A donor with three different masses

The masses along x, y and z are 1, 2.5 and 4. In effective atomic units H = ½p_x² + 0.2p_y² + 0.125p_z² − 1/r. Enclose E, the lowest level with even parity under x → −x, even parity under y → −y and even parity under z → −z, in the 3D continuum.

Bounds are rounded outwards (lower ones down, upper ones up). Gaps and percentages come from the printed numbers.

Lowering every inverse mass to 0.25 leaves a Coulomb level with n = 1, so E ≥ −1/(2·0.25·1²) ≥ −2.000. The kinetic energy contains 0.125(p_x² + p_y² + p_z²) and 0.075(p_x² + p_y²). Each can take part of the charge, as a Coulomb problem in 3 and 2 dimensions with n ≥ 1 and 1/2. Shares in the ratio 0.25 : 0.0375 give E ≥ −1/0.575 ≥ −1.740. From above, the trial function e^(−λr) with nℓ, abs(m) = 1s, 0 has ⟨H⟩ = 0.275λ² − λ, and λ = 1.8 gives E ≤ −0.909.

To prove E ≥ ε, show that H − ε has no negative eigenvalue. For a share t of the kinetic energy, write H − ε = [t(p² + λ²)/2 − 1/r] + W. The bracket is diagonal in the Sturmians, which are Coulomb functions with the common exponent λ and ⟨1/r⟩ = 1. Its entries are tλn − 1, with n = radial nodes + ℓ + 1, so only the first few are negative. W is a sum of squares ‖Xψ‖². Projecting each Xψ on a few Sturmians can only lower it, and leaves a finite matrix (Bazley–Fox).

Take t = 0.25, λ = 3.1 and ε = −1.202, so that W = 0.375p_x² + 0.075p_y² + 0.00075. Drop the last term, which is positive. Let c₁ to c₈ be ψ's coefficients on (nℓ, abs(m)) = (1s, 0), (2s, 0), (3s, 0), (3d, 2), (3d, 0), (4s, 0), (4d, 2), (4d, 0). The bracket is nonnegative on all others, and on these it gives
  −0.225c₁² + 0.55c₂² + 1.325c₃² + 1.325c₄² + 1.325c₅² + 2.1c₆² + 2.1c₇² + 2.1c₈².
Projected on n ≤ 3, the term in p_x² adds
  0.3488(c₁ + (√2/3)c₂ − (√3/3)c₃ − √2 c₄ + (√6/3)c₅ − (1/3)c₆ − (√3/3)c₇ + (1/3)c₈)²
  + 0.3875(c₂ − (√2/2)c₆ − (√6/2)c₇ + (√2/2)c₈)².
The term in p_y² adds
  0.06975(c₁ + (√2/3)c₂ − (√3/3)c₃ + √2 c₄ + (√6/3)c₅ − (1/3)c₆ + (√3/3)c₇ + (1/3)c₈)²
  + 0.07750(c₂ − (√2/2)c₆ + (√6/2)c₇ + (√2/2)c₈)².
The sum has the diagonal 0.194, 1.11, 1.46, 2.16, 1.60, 2.38, 2.94, 2.38. Eliminating c₈ down to c₁ gives the pivots 2.38, 2.89, 2.32, 1.59, 2.06, 1.42, 0.931, 0.032. With no negative pivots, E ≥ −1.202.

Now every square is projected on n ≤ N + 1 and ℓ ≤ max ℓ + 1. The upper bound is Rayleigh–Ritz's on n ≤ N, with its own λ, and both are checked in interval arithmetic.
N | max ℓ | functions | λ | t | lower | upper | gap/binding | seconds, given λ
1 | 0 | 1 | 3 | 0.25 | −1.18 | −0.90 | 0.27 | 0.03
2 | 1 | 2 | 3 | 0.24 | −1.15 | −0.90 | 0.24 | 0.04
3 | 2 | 5 | 2.9 | 0.25 | −1.062 | −1.012 | 0.049 | 0.03
5 | 4 | 14 | 2.9 | 0.24 | −1.041 | −1.0243 | 0.016 | 0.03
7 | 6 | 30 | 2.9 | 0.24 | −1.0335 | −1.02739 | 0.0059 | 0.04
10 | 9 | 70 | 2.9 | 0.24 | −1.0302 | −1.02778 | 0.0024 | 0.06
14 | 10 | 154 | 2.9 | 0.24 | −1.02887 | −1.02795 | 8.9e-4 | 0.06
20 | 12 | 336 | 2.9 | 0.24 | −1.02832 | −1.027987 | 3.2e-4 | 0.2
28 | 15 | 672 | 10 | 0.02 | −1.028061 | −1.027993 | 6.6e-5 | 0.9
The binding energy obeys 1.027993 ≤ −E ≤ 1.028061, and relative gaps use its lower end. The earlier lower bounds fall short of the best upper one by 95% (heaviest mass), 69% (split charge) and 17% (the worked projection).

At N = 14 and ε = −1.02887, W = 0.38p_x² + 0.08p_y² + 0.005p_z² + 0.01967. Without the term in p_x², the bound is −1.73; without p_y², the bound is −1.21; without p_z², the bound is −1.041.

Keeping only the lowest angular momenta, at N = 14 and the same λ, with t searched afresh:
max ℓ | its weight in ψ at N = 28 (uncertified) | lower | upper
0 | 0.94576 | −1.085 | −0.90
2 | 0.05150 | −1.0325 | −1.0184
4 | 0.00258 | −1.0292 | −1.02723
6 | 1.5e-4 | −1.02888 | −1.02790
8 | 9.6e-6 | −1.02887 | −1.02795

The best Ritz function's moments (uncertified), with the first trial's in brackets, are ⟨1/r⟩ ≈ 2.06 (1.80), ⟨x²⟩ ≈ 0.412 (0.309), ⟨y²⟩ ≈ 0.203 (0.309), ⟨z²⟩ ≈ 0.142 (0.309), ⟨p_x²⟩ ≈ 0.835 (1.08), ⟨p_y²⟩ ≈ 1.63 (1.08) and ⟨p_z²⟩ ≈ 2.27 (1.08).

Other levels, bounded the same way:
sector | level | lower | upper | level − E ≥ | ≤
even in x, even in y, odd in z | 1 | −0.3267 | −0.3266 | 0.7012 | 0.7015
even in x, odd in y, even in z | 1 | −0.2753 | −0.2752 | 0.7526 | 0.7529
even in x, odd in y, odd in z | 1 | −0.1427 | −0.1426 | 0.8852 | 0.8855

The sector's lowest level of H + gp_z² is concave in g, and its slope is the mean ⟨p_z²⟩. So the chords between lower bounds at ±g and E ≤ −1.027993 enclose that mean.
g | lower at g | lower at −g | mean ≥ | ≤
0.04 | −0.949949 | −1.138964 | 1.95 | 2.78
0.004 | −1.019114 | −1.037319 | 2.21 | 2.34
0.0004 | −1.027152 | −1.028972 | 2.10 | 2.45